Frustrating spins 1/2 on a cube

All 8 sites have spin s = 1/2. H = Σ J Sᵢ·Sⱼ over 12 bonds:
J = 4 on 1–6, 2–7, 5–6, 7–8
J = −1 on 1–2, 1–4, 3–4, 4–5, 5–8
J = x on 2–3, 3–8, 6–7
As x rises from 0, bound the first point x* at which the ground state's total spin changes.

Bounds are rounded outwards (lower ones down, upper ones up), and the intercepts and slopes of the states' lines are rounded up. Percentages come from the printed bounds.

Write H = A + xB. For x ≤ 0, Lieb–Mattis applies to the sublattices {1…5,8} and {6,7}, of spins 6×1/2 = 3 and 2×1/2 = 1, so S = 2. Let E be the lowest energy with S = 2, and F that of the other 4 sectors. Certified diagonalization (<0.1 s) gives, at x = 0:
S | multiplets | energy ≥ | slope ⟨B⟩ ≤
0 | 14 | −8.060 | −0.175
1 | 28 | −8.539 | −0.839
2 | 20 | −8.878 | 0.415
3 | 7 | −3.194 | 0.612
4 | 1 | 2.749 | 0.751

Split B into solvable pieces, with S(…) summing spins:
  S₃·S(2,8) ≥ −(1/2)×(1 + 1) = −1
  S₆·S₇ ≥ −(1/2)×(1/2 + 1) = −0.75
So B ≥ −1 − 0.75 = −1.75. By Weyl, F ≥ −8.539 − 1.75x while E's state at x = 0 gives E ≤ −8.877 + 0.415x, so x* ≥ 0.338/2.165 ≥ 0.156.

E and F are concave, so they lie above their chords and below their states' lines ⟨A⟩ + x⟨B⟩. The spin holds while one of E's lines is under F's chords, and has changed once one of F's lines is under E's chords. A coarse scan first finds the spin changed at x = 0.5, so start there.
x = 0.5: E ≥ −8.686 with line −8.86 + 0.352x, and F ≥ −8.981 (S = 1) with line −8.521 − 0.919x.
  −8.877 + 0.415x minus F's chord is −0.338 at 0 and 0.3115 at 0.5, so x* ≥ 0.5×0.338/0.6495 ≥ 0.260.
  −8.521 − 0.919x minus E's chord is 0.357 at 0 and −0.2945 at 0.5, so x* ≤ 0.5×0.357/0.6515 ≤ 0.274.
x = 0.27: E ≥ −8.7697 with line −8.873 + 0.3831x, and F ≥ −8.7727 (S = 1) with line −8.5325 − 0.8892x.
  −8.873 + 0.3831x minus F's chord is −0.334 at 0 and 0.003137 at 0.27, so x* ≥ 0.27×0.334/0.337137 ≥ 0.2674.
  −8.5325 − 0.8892x minus E's chord is 0.3455 at 0 and −0.002884 at 0.27, so x* ≤ 0.27×0.3455/0.348384 ≤ 0.2678.

So 0.2674 ≤ x* ≤ 0.2678. The width is 0.15% of the lower end, and Weyl's bound reached 58% of that end. To first order in x, S = 1 would cross at (−8.539 + 8.878)/(0.415 + 0.839) ≈ 0.270. Classical spins start to cant near 0.241. Further diagonalization finds a ground state with S = 1 at x = 0.269, 0.5, 1, 1.5, 2, 3, 5 and 10.